Stark shift of 2-ethylthiophene at 40 kV/cm

Treat 2-ethylthiophene (SMILES CCc1cccs1), with the dihedral S–C–C–C near 70°, as a rigid rotor with principal axes a, b and c, ignoring nuclear spin and any torsion or inversion (whose tunnelling can average away a component of a real dipole). Its calculated dipole (B3LYP/def2-SVPD) is 0.42 D along the a axis and 0.58 D along the b axis. With no angular momentum about the field, a state is a function of the field's direction n = (x, y, z) in the frame (a, b, c). In GHz, with its rounded rotational constants, a coupling of 0.5034 per D·kV/cm and L = −i n×∇ on the unit sphere,

H = 4.42 L_x² + 1.69 L_y² + 1.33 L_z² − 8.5x − 11.7y.

Bound its lowest eigenvalue E, and how well 40 kV/cm orients the dipole. All claims are about this model, not about experiment.

Bounds, including derived ones and any figure marked "at least", are rounded outwards (lower ones down, upper ones up), and the field term's minimum is rounded down. Gaps and percentages come from the printed bounds.

The field term alone gives E ≥ −14.4617. To use the kinetic energy, take Barta's bound E ≥ min Hψ/ψ with ψ = exp(k·n). The linear part of this local energy is (3.02k_x − 8.5)x + (5.75k_y − 11.7)y, when k_z = 0, and the rest is −4.42(n×k)_x² − 1.69(n×k)_y² − 1.33(n×k)_z². Cancelling the linear part, with k ≈ (2.81, 2.03, 0), proves E ≥ −31.7, worse than before. The better choice k = (0.9, 0.96, 0) has

Hψ/ψ ≈ −5.782x − 6.18y − 1.226x² + 2.298xy − 1.077y² − 5.442z².

Add 5.45(x² + y² + z² − 1), which is zero, and complete the squares:

4.224(x + 0.272y − 0.6844)² + 4.06(y − 0.5674)² + 0.007628z² − 8.736.

Done in exact fractions, this gives E ≥ −8.74.

From above, k = (1.3, 1.25, 0) has |⟨n⟩| = coth 2|k| − 1/(2|k|) = 0.724230, with |k| = 1.80347, and energy (0.724230/1.80347)(1.51·1.3² + 2.875·1.25² − 8.5·1.3 − 11.7·1.25). Hence E ≤ −7.481.

For a convergent ladder, keep the spherical harmonics up to J, and within the rest replace the field term by its minimum, about −14.4617. That lowers H and leaves only shell J + 1 coupled; higher shells lie above 1.33(J + 2)(J + 3) − 14.4617. At J = 0 the coupled levels solve E = −8.5²/[3(−11.44 − E)] − 11.7²/[3(−8.71 − E)], the rest of shell 1 lies at −8.35, and the bound is the least of all these.

J | lower | Ritz (upper) | gap/|E| | time
0 | −15 | 0 | 199% | 6 ms
1 | −9.9 | −6.3 | 48% | 5 ms
2 | −7.67 | −7.44 | 3.0% | 5 ms
3 | −7.5557 | −7.5486 | 0.094% | 5 ms
4 | −7.55323 | −7.55309 | 0.0019% | 7 ms
5 | −7.5531951 | −7.5531935 | 2.1×10⁻⁵% | 9 ms
6 | −7.5531948 | −7.5531947 | 1.3×10⁻⁶% | 9 ms

So the exponentials miss E by 16% from below and 0.96% from above, and the ladder passes them at J = 2 and J = 3. Second-order perturbation theory, −(8.5²/3.02 + 11.7²/5.75)/3 = −15.91, is too low by at least 8.3. Harmonic libration about the field, with quanta 6.202 and 10.03, gives half their sum less 14.4617, or −6.346, too high by at least 1.2. Taken alone, the dipole along a gives [−4.2280, −4.2279] and the dipole along b gives [−5.0902, −5.0901]; their sum is too low by at least 1.7.

E is concave in the field, and its slope against the relative field is −√(8.5² + 11.7²)⟨cos⟩, for the angle between dipole and field. At 39.6 and 40.4 kV/cm it is at least −7.44986 and −7.65675, against at most −7.55319 midway. So (−7.44986 + 7.55319)/0.01 ≤ √(8.5² + 11.7²)⟨cos⟩ ≤ (−7.55319 + 7.65675)/0.01, and for 2-ethylthiophene ⟨cos⟩ lies in [0.7145, 0.7161]. The last Ritz state has ⟨n⟩ = (0.512, 0.512, 0), uncertified, for a dipole along (0.588, 0.809, 0). The next eigenvalue of this H, 3.02 above E without a field, lies in [−0.8465581, −0.8465576] by the last row's matrices, which is 6.70663 to 6.70664 above it.

Gaps and ratios use the printed bounds unless stated. Intermediate decimals and uncertified values are each rounded from full precision. The comparisons with E use the table's best bounds, which are tighter than the worked exponentials'.